Ground-state conditions on ⟨X⟩ for the transverse-field Ising ferromagnet on the octahedral lattice, h = 10

Spins 1/2 with Pauli matrices X, Y, Z sit on the infinite octahedral lattice (corner-sharing octahedra, as the anions of a cubic perovskite). Its 3D cell has three sites (A1 to A3), and A2(−1,0,0) is A2 shifted by (−1,0,0) cells. Each cell's twelve bonds are equivalent, with J = −1: A1–A2, A1–A2(−1,0,0), A1–A2(0,0,1), A1–A2(−1,0,1), A1–A3, A1–A3(−1,0,0), A1–A3(0,1,0), A1–A3(−1,1,0), A2–A3, A2–A3(0,1,0), A2–A3(0,0,−1), A2–A3(0,1,−1).
H = Σ J ZᵢZⱼ − h Σ Xᵢ counts each bond once, with h = 10. Bound x, the mean of ⟨X⟩ over the sites, from both sides, for every periodic state that has the least energy per site, e.

Bounds and ranges are rounded outwards (lower ends down, upper ends up). Widths and percentages come from the printed numbers.

Let z be the mean of ⟨ZZ⟩ over the bonds and x that of ⟨X⟩ over the sites. Then e = −4z − 10x. A ground state is stationary, ⟨[H, O]⟩ = 0 for any local O. It is also stable, ⟨P†[H, P]⟩ ≥ 0, as no local operator P can lower its energy (Bratteli–Kishimoto–Robinson). Both conditions are linear in the state, so they survive averaging over symmetries.

Call A1 site 0 and its neighbours A2, A3, A2(−1,0,0), A2(0,0,1), A3(−1,0,0), A3(0,1,0), A2(−1,0,1), A3(−1,1,0) sites 1 to 8. Then
  [H, Z₀]/2i = 10Y₀
  [H, Y₀]/2i = −10Z₀ + X₀Z₁ + X₀Z₂ + X₀Z₃ + X₀Z₄ + X₀Z₅ + X₀Z₆ + X₀Z₇ + X₀Z₈
For P = aZ₀ + ibY₀, stability reads a²(10x) + 2ab(10) + b²(10x + 8z) ≥ 0 for all real a and b. So x > 0 and, since |⟨ZZ⟩| ≤ 1, the determinant gives 10x² + 8x ≥ 10. That alone proves x ≥ 0.677.
Stationarity of Y₀Z₁, with equivalent strings merged, is
  x + 10⟨Y₀Y₁⟩ − 10z + 2⟨X₀Z₁Z₂⟩ + ⟨X₀Z₁Z₃⟩ + ⟨X₀Z₁Z₄⟩ + 2⟨X₀Z₁Z₅⟩ + ⟨X₀Z₁Z₇⟩ = 0.

Any state bounds e from above. These repeat a unit along the given cell vectors, perhaps with commuting or disjoint gates on top, so that interval arithmetic can evaluate them on the infinite lattice.
optimized unit | repeated by | e ≤
three unentangled spins | (1,0,0) (0,1,0) (0,0,1) | −10 + 10⁻⁶
three spins with 12 commuting gates exp(−iθSᶻSᶻ), one a bond, in local axes | (1,0,0) (0,1,0) (0,0,1) | −10.1094
one 12-site cluster | (1,1,0) (1,0,−2) (1,−1,0) | −10.0604
one 12-site cluster joined by three 4-site gates | (1,1,0) (1,0,−2) (1,−1,0) | −10.0904

The matrix ⟨P†Q⟩ over any list of operators is positive semidefinite in every state. A ground state averaged over symmetries keeps its energy, so entries can be equated under translations and 48 point operations, and many vanish or coincide by spin symmetries and time reversal. Optimizing over the remaining entries, or moments, is a semidefinite program, whose dual certificate is verified in interval arithmetic. The list is centred on A1, with 1 included, and reach is the sum of an operator's sites' distances from the centre, in bonds. This positivity uses X, Y, Z to reach 2 (117); H's own bond strings to reach 4 (96); other Pauli strings on bonds to reach 2 (128). Stability uses X, Y, Z to reach 2 (117); bond strings to reach 1 (72). The equations come from those short products O of two listed operators whose commutator needs no new moment. Each row minimizes and maximizes x, and also e where no trial energy is assumed.
row | constraints | moments | equations | x | width, of the possible 2 | e | seconds for x
1 | positivity, and e at most the unentangled state's | 520 | 0 | 0.931 to 1.000 | 3.5% | ≥ −10.1160 | 1
2 | positivity, and e at most the best trial state's | 520 | 0 | 0.976 to 0.992 | 0.80% | ≥ −10.1160 | 2
3 | positivity and stationarity, with no trial state | 520 | 7 | −0.992 to 0.988 | 99% | −10.1160 to 10.0926 | 1
4 | row 3, and stability for P on one site | 520 | 7 | 0.959 to 0.988 | 1.5% | −10.1160 to −10.0021 | 1
5 | row 3, and stability for sums of one-site operators | 612 | 25 | 0.984 to 0.987 | 0.15% | −10.1148 to −10.1085 | 2
6 | row 5, with bond strings in those sums | 1349 | 112 | 0.985 to 0.987 | 0.10% | −10.1147 to −10.1132 | 5
7 | row 6 without stationarity | 1349 | 0 | 0.983 to 0.988 | 0.25% | −10.1159 to −10.1127 | 5
8 | row 6, and e at most the best trial state's | 1349 | 112 | 0.985 to 0.987 | 0.10% | ≥ −10.1147 | 7
9 | row 8 with longer lists | 2992 | 211 | 0.986 to 0.987 | 0.050% | ≥ −10.1142 | 46

Row 9 takes X, Y, Z to reach 3 (321); H's own bond strings to reach 5 (216) for positivity and bond strings to reach 2 (144) for stability. The trial energy alone (row 2) leaves a window of 0.016, stability and stationarity alone (row 6) leave 0.002, and together (row 8) they leave 0.002. With no wavefunction at all, the conditions prove e ≤ −10.1132, which beats every trial state here.

The rows' certificates aren't printed. Row 9 gives the best lower bound on e, and row 6 the best upper one. So −10.1142 ≤ e ≤ −10.1132. Quantum Monte Carlo on 1536 sites at temperature 1/10 gives an uncertified −10.1162 ± 0.0028, which is 0.002 below the lower bound, but within its error of it.
The result is 0.986 ≤ x ≤ 0.987, from row 9. The unentangled state has 1.000, which is ruled out, and the best trial state has 0.988, which is ruled out. Row 8 also bounds other symmetry-averaged means:
mean | proved range
z | 0.061 to 0.064
ZZ on A1–A1(1,0,0) (2 steps apart) | 0.017 to 0.023
ZZ on A1–A1(0,1,0) (2 steps apart) | 0.010 to 0.015
ZZ on A1–A1(0,1,1) (3 steps apart) | −0.001 to 0.008
ZZ on A1–A2(1,0,0) (3 steps apart) | −0.001 to 0.009
ZZ on A1–A1(2,0,0) (4 steps apart) | −0.020 to 0.023

At other fields, row 6 needs no trial state to give:
h | x | e | width of e's range, relative to its lower end
4 | 0.509 to 0.888 | −5.0166 to −4.2842 | 15%
6 | 0.778 to 0.954 | −6.3312 to −6.1991 | 2.1%
8 | 0.967 to 0.978 | −8.1538 to −8.1459 | 0.097%
12 | 0.991 to 0.992 | −12.0926 to −12.0920 | 0.0050%
14 | 0.993 to 0.994 | −14.0780 to −14.0776 | 0.0028%
18 | 0.996 to 0.997 | −18.0594 to −18.0590 | 0.0022%